A particle in a convex triangle

The vertices are A(0, 0), B(3, 0) and C(1, 1). Bound the lowest eigenvalue λ of the continuum −∇² with hard walls.

Bounds are rounded outwards (lower ones down, upper ones up), and mean energies are rounded up. Gaps come from the printed bounds.

Each side has a linear function d that vanishes on it, and a point's distance from it is d/|∇d|.

side | function | length | value at (1, 1/2) | length/distance
AB | d₁ = y | 3 | 1/2 | 6
BC | d₂ = 3 − x − 2y | √5 | 1 | 5
CA | d₃ = x − y | √2 | 1/2 | 4

The area is S = 1.5, the perimeter P = 6.6503, and the last column adds up to Q = 15.000. As 3d₁ + d₂ + d₃ = 3, the inradius is R ≤ 3/(3 + √5 + √2) ≤ 0.4512. With j = 2.4048255… the first zero of J₀, the classical inequalities for convex regions give:

name | inequality | bound
Hersch | λ ≥ (π/2R)² | 12.11
Makai | λ ≥ (πP/4S)² | 12.12
Faber–Krahn | λ ≥ πj²/S | 12.11
Pólya–Szegő | λ ≤ j²Q/2S | 28.92
Pólya | λ ≤ (πP/2S)² | 48.50

Next, |∇ψ|² = (1/10)(∂xψ − 3∂yψ)² + (1/10)(3∂xψ + ∂yψ)². The longest chords in these directions are (1/3)×(1, −3) (between C and (4/3, 0)) and (3/5)×(3, 1) (between A and (9/5, 3/5)). On a chord t×v, the squared derivative along v costs at least π²/t², so λ ≥ π²(9/10 + 5/18) ≥ 11.62.

Barta's bound is the infimum of −∇²φ/φ for a positive φ. With φ = d₁ d₂^0.8 d₃^0.7 that ratio is

0.8/d₂² + 0.42/d₃² + 3.2/(d₁d₂) + 1.4/(d₁d₃) − 1.12/(d₂d₃).

Exact Bernstein coefficients on 24 triangles show it to be at least 11.8. At (1.1, 0.5), where d = (0.5, 0.9, 0.6), it is 11.86. This bound is below Makai's.

Crouzeix–Raviart elements prove λ₂ ≥ 33.8, so Temple's bound is mean − variance/(33.8 − mean). The trial states are d₁d₂d₃ times a polynomial. The mean energy and variance below belong to the polynomial that is best for Temple, and Rayleigh's upper bound has its own.

degree | terms | mean | variance | Temple | Rayleigh | gap/Rayleigh | time
0 | 1 | 24.89 | 521 | no bound | 24.89 | – | 6 ms
1 | 3 | 21.33 | 179.3 | 6.95 | 21.22 | 67% | 8 ms
2 | 6 | 20.845 | 60.7 | 16.15 | 20.13 | 20% | 9 ms
4 | 15 | 19.796 | 9.75 | 19.09 | 19.51 | 2.2% | 10 ms
6 | 28 | 19.556 | 2.447 | 19.384 | 19.465 | 0.42% | 20 ms
8 | 45 | 19.5093 | 1.21 | 19.424 | 19.464 | 0.21% | 20 ms

Lehmann–Goerisch with 481 quintic finite-element functions gives 19.46285 ≤ λ ≤ 19.46286. At C, with 108.4°, ψ grows as r^1.66, but these polynomials as r².